Handy–Bessis bounds for the well 0.1x⁶ − 0.5x³ + 8x

A particle on the whole line has H = ½p² + V, with V = 0.1x⁶ − 0.5x³ + 8x and ħ = m = 1. Bound the lowest level, E₀.

Bounds, including derived ones, are rounded outwards (lower ones down, upper ones up). Widths come from the printed numbers.

The lowest state has no node, so μₜ = ∫xᵗψ dx are the moments of a positive measure. For a test function h, (H − E)h = R with
  R = −0.5h″ + (0.1x⁶ − 0.5x³ + 8x − E)h.
At E = E₀, ∫Rψ dx = 0. Taking h = xᵗ gives
  0.1μₜ₊₆ − 0.5μₜ₊₃ + 8μₜ₊₁ − Eμₜ − 0.5t(t − 1)μₜ₋₂ = 0
With μ₀ = 1, in terms of E, μ₁, μ₂, μ₃, μ₄ and μ₅,
  μ₆ = 10E − 80μ₁ + 5μ₃
  μ₇ = 10Eμ₁ − 80μ₂ + 5μ₄
  μ₈ = 10 + 10Eμ₂ − 80μ₃ + 5μ₅
  μ₉ = 50E − 370μ₁ + 25μ₃ + 10Eμ₃ − 80μ₄

Their Hankel matrix must be positive. For instance,
  μ₄μ₆ − μ₅² = 10Eμ₄ − 80μ₁μ₄ + 5μ₃μ₄ − μ₅² ≥ 0
Where that fails, some h has R > 0, which the integral above forbids at E₀. At E = −8.2,
  h = x⁴ + 6x³ + 11x² + 6.4x + 2.4
  h″ = 12x² + 36x + 22
  R = 0.1x¹⁰ + 0.6x⁹ + 1.1x⁸ + 0.14x⁷ − 2.76x⁶ + 2.5x⁵ + 53x⁴ + 136x³ + 135.4x² + 53.68x + 8.68
R is positive, with minimum 0.20 at x ≈ −1.49. As h > 0 too, the local energy E + R/h exceeds E, and E₀ > −8.2 (Barta).
At E = −5,
  h = x⁶ + 8x⁵ + 22x⁴ + 22.6x³ + 7x² + 6x + 2.8
  h″ = 30x⁴ + 160x³ + 264x² + 135.6x + 14
  R = 0.1x¹² + 0.8x¹¹ + 2.2x¹⁰ + 1.76x⁹ − 3.3x⁸ − 2.4x⁷ + 57.98x⁶ + 212.5x⁵ + 272.8x⁴ + 87.6x³ − 49x² − 15.4x + 7
R is positive, with minimum 0.19 at x ≈ −0.751. Here h changes sign at x ≈ −2.33 and −0.481. Kept only where h < 0, so that hR < 0, the test function is a trial state of energy below E, so E₀ < −5.
The table has the best bounds found as more moments are used, each with an exactly checked h. Diagonalization guides the search for E. The interval's width is relative to the first excitation energy, E₁ − E₀ ≈ 4.02.

moments up to | matrix size | E₀ | width | seconds
x⁶ | 4 | ≥ −9.2 | — | 0.02
x⁸ | 5 | ≥ −9.2 | — | 0.03
x¹⁰ | 6 | ≥ −7.9 | — | 0.03
x¹² | 7 | [−7.7, −5.5] | 0.55 | 0.04
x¹⁴ | 8 | [−7.38, −6.60] | 0.19 | 0.05
x¹⁶ | 9 | [−7.10, −6.72] | 0.095 | 0.06
x²⁰ | 11 | [−7.028, −6.968] | 0.015 | 0.09
x²⁴ | 13 | [−7.007, −6.9967] | 0.0026 | 0.1
x²⁸ | 15 | [−6.9999, −6.9983] | 4.0×10⁻⁴ | 0.2
x³² | 17 | [−6.99941, −6.99918] | 5.7×10⁻⁵ | 0.3
x⁴⁰ | 21 | [−6.9993225, −6.9993182] | 1.1×10⁻⁶ | 0.5

Any positive factor may multiply both the measure and the test function, which changes the recursion. With moments up to x¹⁶, and factors scaled to the diagonalized state's size:

factor | E₀ | width
exp(−0.05x²) | [−7.09, −6.74] | 0.087
exp(−0.1x²) | [−7.08, −6.77] | 0.077
exp(−0.3x²) | [−7.12, −6.90] | 0.055
exp(−0.01x⁴) | [−7.07, −6.80] | 0.067
exp(−0.03x⁴) | [−7.035, −6.91] | 0.031
exp(−0.06x⁴) | [−7.015, −6.981] | 0.0085

With the factor exp(−0.06x⁴),
  R = −0.5h″ + 0.24x³h′ + (0.0712x⁶ − 0.5x³ + 0.36x² + 8x − E)h
  0.0712μₜ₊₆ − 0.5μₜ₊₃ + 0.12(2t + 3)μₜ₊₂ + 8μₜ₊₁ − Eμₜ − 0.5t(t − 1)μₜ₋₂ = 0
At E = −8,
  h = x⁴ + 10x³ + 30x² + 10x + 6
  h′ = 4x³ + 30x² + 60x + 10
  h″ = 12x² + 60x + 60
  R = 0.0712x¹⁰ + 0.712x⁹ + 2.136x⁸ + 0.212x⁷ − 3.2528x⁶ + 3.8x⁵ + 108.2x⁴ + 323x³ + 316.16x² + 98x + 18
R is positive, with minimum 1.2 at x ≈ −1.44. Also h > 0, so E₀ > −8.
At E = −6.95,
  h = x⁸ + 8x⁷ + 23x⁶ + 30x⁵ + 26x⁴ + 25x³ + 10.2x² + 9.6x + 1.7
  h′ = 8x⁷ + 56x⁶ + 138x⁵ + 150x⁴ + 104x³ + 75x² + 20.4x + 9.6
  h″ = 56x⁶ + 336x⁵ + 690x⁴ + 600x³ + 312x² + 150x + 20.4
  R = 0.0712x¹⁴ + 0.5696x¹³ + 1.6376x¹² + 1.636x¹¹ + 0.1312x¹⁰ + 14.6x⁹ + 98.07624x⁸ + 274.08352x⁷ + 393.79104x⁶ + 270.4x⁵ + 39.468x⁴ − 39.74x³ − 7.698x² + 5.32x + 1.615
R is positive, with minimum 0.033 at x ≈ −1.20. Here h changes sign at x ≈ −2.66 and −0.203, so E₀ < −6.95.

moments up to | E₀ with this factor | width | seconds
x⁶ | ≥ −8.7 | — | 0.02
x⁸ | [−8.2, 8.1] | 4.1 | 0.05
x¹⁰ | [−7.7, −6.2] | 0.37 | 0.04
x¹² | [−7.09, −6.57] | 0.13 | 0.05
x¹⁴ | [−7.09, −6.967] | 0.031 | 0.06
x¹⁶ | [−7.015, −6.981] | 0.0085 | 0.07
x²⁰ | [−7.0008, −6.99905] | 4.4×10⁻⁴ | 0.1
x²⁴ | [−6.999335, −6.99926] | 1.9×10⁻⁵ | 0.2
x²⁸ | [−6.9993236, −6.9993189] | 1.2×10⁻⁶ | 0.2
x³² | [−6.99932095, −6.99932071] | 6.0×10⁻⁸ | 0.3

E₀ is concave in the coefficient of x in V, with slope ⟨x⟩. The same method gives E₀ ≥ −6.5882474 at 7.7 and E₀ ≥ −7.4157349 at 8.3. The chords to E₀ ≤ −6.99932071 at 8 put ⟨x⟩ in [−1.389, −1.370], and diagonalization gives −1.379.

Let E* be the lowest level for V = 0.1x⁶ − 0.5x³ + 4x. With test functions exp(−0.06x⁴) h,
  R = −0.5h″ + 0.24x³h′ + (0.0712x⁶ − 0.5x³ + 0.36x² + 4x − E)h
  0.0712μₜ₊₆ − 0.5μₜ₊₃ + 0.12(2t + 3)μₜ₊₂ + 4μₜ₊₁ − Eμₜ − 0.5t(t − 1)μₜ₋₂ = 0
  μ₆ = (1250E − 5000μ₁ − 450μ₂ + 625μ₃)/89
  μ₇ = (1250Eμ₁ − 5000μ₂ − 750μ₃ + 625μ₄)/89
  μ₈ = (1250 + 1250Eμ₂ − 5000μ₃ − 1050μ₄ + 625μ₅)/89
At E = −2.2,
  h = x⁶ − 9x⁴ + 3x³ + 22x² − 13.5x + 10.1
  h′ = 6x⁵ − 36x³ + 9x² + 44x − 13.5
  h″ = 30x⁴ − 108x² + 18x + 44
  R = 0.0712x¹² − 0.6408x¹⁰ − 0.2864x⁹ + 3.3664x⁸ + 7.5388x⁷ − 10.46088x⁶ − 43.76x⁵ + 2.43x⁴ + 81.45x³ + 52.036x² + 1.7x + 0.22
R is positive, with minimum 0.16 at x ≈ −1.08. Also h > 0, so E* > −2.2.
At E = −1,
  h = x⁴ − 2x³ − 3x² + 9x − 2
  h′ = 4x³ − 6x² − 6x + 9
  h″ = 12x² − 12x − 6
  R = 0.0712x¹⁰ − 0.1424x⁹ − 0.2136x⁸ + 0.1408x⁷ + 2.1776x⁶ + 3.34x⁵ − 14.02x⁴ − 7.6x³ + 26.28x² + 7x + 1
R is positive, with minimum 0.55 at x ≈ −0.128. Here h changes sign at x ≈ −2.00 and 0.245, so E* < −1.
Moments up to x³² put E* in [−2.06337506, −2.06337480], and E* − E₀ in [4.93594565, 4.93594615].